An exciton in one subband of a thick well in a magnetic field

The attraction v is the mean of 1/√(r² + z²) over a Gaussian separation z with standard deviation w = 0.25. In excitonic units the relative motion in the continuum plane has H = −½∇² + V, with V = −v + 0.0078125r² for equal masses and zero pseudomomentum in a field B = 0.25. Enclose E, the lowest level with angular momentum m = 1.

Bounds are rounded outwards (lower ones down, upper ones up), and coefficients so as to lower each tangent and raise the parabola. Gaps and percentages come from the printed numbers.

On radial functions, with measure r dr, H = −½(d²/dr² + (1/r)d/dr) + 0.5/r² + V. Near 0, v ≈ 3.192 ln(0.5298/r), and far out v ≈ 1/r − 0.03125/r³. Since V ≥ −1/r, the Coulomb level with no nodes, n = 3/2, gives E ≥ −1²/(2·1.5²) = −2/9. V is convex in 1/r, so it lies above its tangent at r = 2, 0.0864 − 1.103/r. Hence E ≥ 0.0864 − 1.103²/(2·1.5²) ≥ −0.184. V is concave in r², so it lies below the parabola −0.5141 + 0.0281r² that touches at r = 2.9. Its frequency is ω = √0.0562, so E ≤ −0.5141 + 2ω ≤ −0.0399.

The positive function ψ = r (r + 6)^(4.2) exp(−1.26r) has
  Hψ/ψ = V − 0.7938 + 0.84/r + 6.342/(r + 6) − 6.72/(r + 6)².
Interval arithmetic shows that this exceeds −0.156 everywhere, so by Barta's theorem E does too.
Some values, each from the unrounded v:
r | r·v | V | tangent | parabola | Hψ/ψ
0.07 | 0.461 | −6.59 | −15.7 | −0.514 | 5.48
0.2 | 0.737 | −3.68 | −5.43 | −0.513 | 0.570
0.6 | 0.934 | −1.55 | −1.75 | −0.504 | −0.141
1 | 0.972 | −0.964 | −1.02 | −0.486 | −0.149
2 | 0.992 | −0.465 | −0.465 | −0.402 | −0.151
4 | 0.998 | −0.125 | −0.189 | −0.0645 | −0.141
6 | 0.999 | 0.115 | −0.0974 | 0.498 | −0.0572
10 | 1.00 | 0.681 | −0.0239 | 2.30 | 0.342

Temple's E ≥ ⟨H⟩ − variance/(ρ − ⟨H⟩) needs a floor ρ under all but one level of m = 1. The tangent at r = 3.7, with n = 5/2, gives 0.3196 − 1.785²/(2·2.5²) ≥ 0.0647. That is used as ρ. The trial φ = r (1 + 1.1r)exp(−1.1r) has Hφ = r (2.42 − 0.6655r)exp(−1.1r) + Vφ, so ⟨H⟩ ≈ 0.3025 − 0.5040 + 0.0565 = −0.1450, the first term being kinetic, with variance 0.00422. Subtracting 0.00422/0.210 gives E ≥ −0.166.

Lehmann's and Ritz's bounds from r (1 + αr)exp(−αr), with a geometric sequence of α chosen afresh in each row. The moments (uncertified) are Ritz's, and the variance is that of the mixture with the highest Temple bound. Gaps are relative to the last ⟨v⟩.
functions | first α | ratio | ⟨r⟩ | ⟨v⟩ | variance | lower | upper | gap/⟨v⟩ | seconds, given the α
1 | 1.1 | – | 2.45 | 0.504 | 0.0042 | −0.166 | −0.145 | 0.042 | 0.01
2 | 1 | 3 | 2.64 | 0.480 | 0.0011 | −0.1488 | −0.1434 | 0.011 | 0.01
3 | 1.2 | 1.3 | 2.47 | 0.503 | 3.7e-4 | −0.1477 | −0.1459 | 0.0036 | 0.01
5 | 0.7 | 1.5 | 2.47 | 0.504 | 1.3e-4 | −0.14659 | −0.14598 | 0.0012 | 0.02
8 | 0.9 | 1.3 | 2.47 | 0.504 | 5.8e-6 | −0.146054 | −0.146026 | 5.6e-5 | 0.03
12 | 0.7 | 1.3 | 2.47 | 0.504 | 5.7e-7 | −0.1460312 | −0.1460285 | 5.4e-6 | 0.04
17 | 0.9 | 1.2 | 2.47 | 0.504 | 2.6e-8 | −0.14602879 | −0.14602866 | 2.6e-7 | 0.05

So −0.14602879 ≤ E ≤ −0.14602866. Half of the variance comes from r < 0.35 with one function, and from r < 0.095 with 17. Relative to ⟨v⟩, the earlier lower bounds fall short of the best upper one by 15% (Coulomb), 7.5% (tangent) and 2.0% (Barta).

Varying w:
w | tangent | parabola | lower | upper
0.0875 | −0.1875 | −0.041 | −0.15467 | −0.15465
0.175 | −0.1858 | −0.0405 | −0.15054 | −0.15053
0.25 | −0.184 | −0.0399 | −0.14603 | −0.14602
0.35 | −0.181 | −0.0388 | −0.13935 | −0.13934
0.7 | −0.1659 | −0.0325 | −0.11496 | −0.11493